Magnetization steps of spins 1/2 on a sawtooth ring of 7 triangles

All 14 sites have spin s = 1/2. H = Σ J Sᵢ·Sⱼ over 21 bonds:
J = 3 on 1–2, 1–14, 2–3, 3–4, 4–5, 5–6, 6–7, 7–8, 8–9, 9–10, 10–11, 11–12, 12–13, 13–14
J = 1 on 1–3, 1–13, 3–5, 5–7, 7–9, 9–11, 11–13
Bound the lowest energy E(S) of each total spin. With M the total Sᶻ, which M are provably the ground state's in H − hM?

Bounds on E(S) are rounded outwards (lower ones down, upper ones up). Gaps, steps and percentages come from the printed numbers.

The polarized state has E(7) = 14×0.75 + 7×0.25 = 12.25. A magnon Σ uᵢS⁻ᵢ lowers this by ε if εuᵢ = Σⱼ J sⱼ(uᵢ − uⱼ). Here Σⱼ J sⱼ is 4 on {1,3,5,7,9,11,13} and 3 on {2,4,6,8,10,12,14}, which leads to ε(ε − 6)(ε⁶ − (43/2)ε⁵ + (719/4)ε⁴ − (5851/8)ε³ + (23625/16)ε² − (42525/32)ε + 23625/64)² = 0. The largest ε is 6. Magnons are bosons whose hard cores and SᶻSᶻ repulsion (J > 0) only raise the energy, so E(7 − k) ≥ 12.25 − 6k, and ε is the saturation field. A mode with this ε has u = 1 on {1,3,5,7,9,11,13} and −1 on {2,4,6,8,10,12,14}.

For S = 2, split H − 4M into solvable pieces and their symmetry images, whose minima add up to a lower bound. S(A) sums the spins on the sites A, and a ⊗ b → c gives the sizes of two spins and of their sum. M′ is a piece's own M:
  2 S₁·S₂ − 2M′ is least at 1/2 ⊗ 1/2 → 0: 2×(−0.75) − 2×0 = −1.5 [14 images]
  0.5 S(1,2,3)² is least at spin 1/2: 0.5×0.75 = 0.375 [7 images]
Bonds in several pieces get their full J: 2 + 1 = 3 on 1–2 (and bonds equivalent by symmetry). The pieces' fields total 2×2 = 4 on every site. Subtract the squares' s(s+1) terms, 7.875. The sum is −14×1.5 + 7×0.375 − 7.875 = −26.25, so at M = S, E(S) ≥ −26.25 + 4S.

A moment bound minimizes ⟨H⟩ requiring only ⟨O†O⟩ ≥ 0 for spin polynomials O of a given degree (at degree 3, scalars and vectors on connected sites), and that S² acts as S(S+1) in the moments used. From degree 2 it also uses two facts about a sector's lowest state: ⟨[H, Sᵢ·Sⱼ×Sₖ]⟩ = 0, and ⟨[O, [H, O]]⟩ ≥ 0 for O = Σ c Sᵢ·Sⱼ. At S = 2 the sizes are 10 (<0.1 s), 250 (0.3 s) and 626 (0.6 s) moments. Certified bounds on E(S), with the pieces retuned for each S:
S | multiplets | magnons ≥ | pieces ≥ | degree 1 ≥ | degree 2 ≥ | degree 3 ≥ | trial ≤
6 | 13 | 6.250 | 5.750 | −8.251 | 5.939 | 6.243 | 6.250
5 | 77 | 0.250 | −0.750 | −13.393 | −0.314 | 0.229 | 0.325
4 | 273 | −5.750 | −7.250 | −17.679 | −5.980 | −5.488 | −5.363
3 | 637 | −11.750 | −13.750 | −21.108 | −11.018 | −10.572 | −10.392
2 | 1001 | −17.750 | −18.250 | −23.679 | −14.748 | −14.395 | −14.261
1 | 1001 | −23.750 | −19.250 | −25.393 | −16.860 | −16.753 | −16.701
0 | 429 | −29.750 | −19.250 | −26.251 | −17.537 | −17.536 | −17.535

Relative to the spectrum's width, about 12.25 + 17.535 = 29.785, the worst gaps to the trial energies are 41% for magnons (at S = 0), 13% for pieces (at S = 2), 49% for degree 1 (at S = 6), 2.1% for degree 2 (at S = 5) and 0.60% for degree 3 (at S = 3).

M = S is lowest wherever its trial energy − hS is below the lower bound − hS′ of every other spin S′. That proves these steps below saturation:
  M = 0 between h = 0 and −16.753 + 17.535 = 0.782
  M = 1 between h = −16.701 + 17.536 = 0.835 and −14.395 + 16.701 = 2.306
  M = 2 between h = −14.261 + 16.753 = 2.492 and −10.572 + 14.261 = 3.689
  M = 3 between h = −10.392 + 14.395 = 4.003 and −5.488 + 10.392 = 4.904
  M = 4 between h = −5.363 + 10.572 = 5.209 and 0.25 + 5.363 = 5.613
  M = 5 between h = 0.325 + 5.488 = 5.813 and 6.25 − 0.325 = 5.925
The widest of these, at 1/7 of the full M, spans 25% of the saturation field. The table leaves M = 6 undecided.